A sum of squares for two coupled anharmonic coordinates

(a) A particle in two dimensions has H = −∇² + V with V = 2x⁴ + y⁴ + x²y/2 (ħ²/2m = 1). E₀ is its lowest energy. Enclose E₀ between a sum of squares and a Gaussian.
(b) As in (a), with V = 2x⁴ + y⁴ + 2x²y.

Bounds are rounded outwards (lower ones down, upper ones up). Gaps and percentages come from the rounded numbers as printed.

(a) For any real vector field W, H = ΣAᵢ†Aᵢ + U with Aᵢ = ∂ᵢ + Wᵢ and U = V + div W − |W|². So E₀ ≥ min U.

W = (x, y) has div W = 2 and |W|² = x² + y², so
  U = 2x⁴ + y⁴ + x²y/2 − x² − y² + 2
    = 2(x² − y²/16 − 5/16)² + (127/128)(y² − 69/127)² + (1/4)(xy + x)² + 192/127
and E₀ ≥ 192/127 > 1.51.

W = (4x/3, y + 1/12) has div W = 7/3 and |W|² = 16x²/9 + y² + y/6 + 1/144, so
  U = 2x⁴ + y⁴ + x²y/2 − 16x²/9 − y² − y/6 + 335/144
    = 2(x² + y/8 − 4/9)² + (y² − 7/12)² + (13/96)(y + 8/39)² + 13355/8424
and E₀ ≥ 13355/8424 > 1.58.

Upper bound. Let ψ² be Gaussian with variances (α, β) and mean (0, y₀), so that its kinetic energy is 1/(4α) + 1/(4β). Here ⟨V⟩ = 6α² + y₀⁴ + 6y₀²β + 3β² + y₀α/2. With α = 3/10, β = 3/10 and y₀ = −1/20, E₀ ≤ (5/6 + 5/6) + (27/50 + 43921/160000 − 3/400) < 2.48.

So 1.58 ≤ E₀ ≤ 2.48, a gap of 38% of the zero-point energy (2.39). Numerically (uncertified) E₀ ≈ 2.392. On the same scale the lower bounds 1.51 and 1.58 miss it by 37% and 34%, and the upper by 3.7%.

(b) W = (x, y) has div W = 2 and |W|² = x² + y², so
  U = 2x⁴ + y⁴ + 2x²y − x² − y² + 2
    = 2(x² + y/2 − 1/4)² + (y² − 1)² + (1/2)(y + 1/2)² + 3/4
and E₀ ≥ 3/4 = 0.75.

W = (x, y + 1/4) has div W = 2 and |W|² = x² + y² + y/2 + 1/16, so
  U = 2x⁴ + y⁴ + 2x²y − x² − y² − y/2 + 31/16
    = 2(x² + y/2 − 1/4)² + (y² − 3/4)² + 5/4
and E₀ ≥ 5/4 = 1.25.

W = (x, x² + y) has div W = 2 and |W|² = x⁴ + 2x²y + x² + y², so
  U = x⁴ + y⁴ − x² − y² + 2
    = (x² − 1/2)² + (y² − 1/2)² + 3/2
and E₀ ≥ 3/2 = 1.5.

Upper bound. Here ⟨V⟩ = 6α² + y₀⁴ + 6y₀²β + 3β² + 2y₀α. With α = 1/3, β = 1/3 and y₀ = −1/6, E₀ ≤ (3/4 + 3/4) + (2/3 + 505/1296 − 1/9) = 3169/1296 < 2.45.

So 1.50 ≤ E₀ ≤ 2.45, a gap of 40% of the zero-point energy (2.39). Numerically (uncertified) E₀ ≈ 2.331. On the same scale the lower bounds 0.75, 1.25 and 1.50 miss it by 66%, 45% and 35%, and the upper by 5.0%.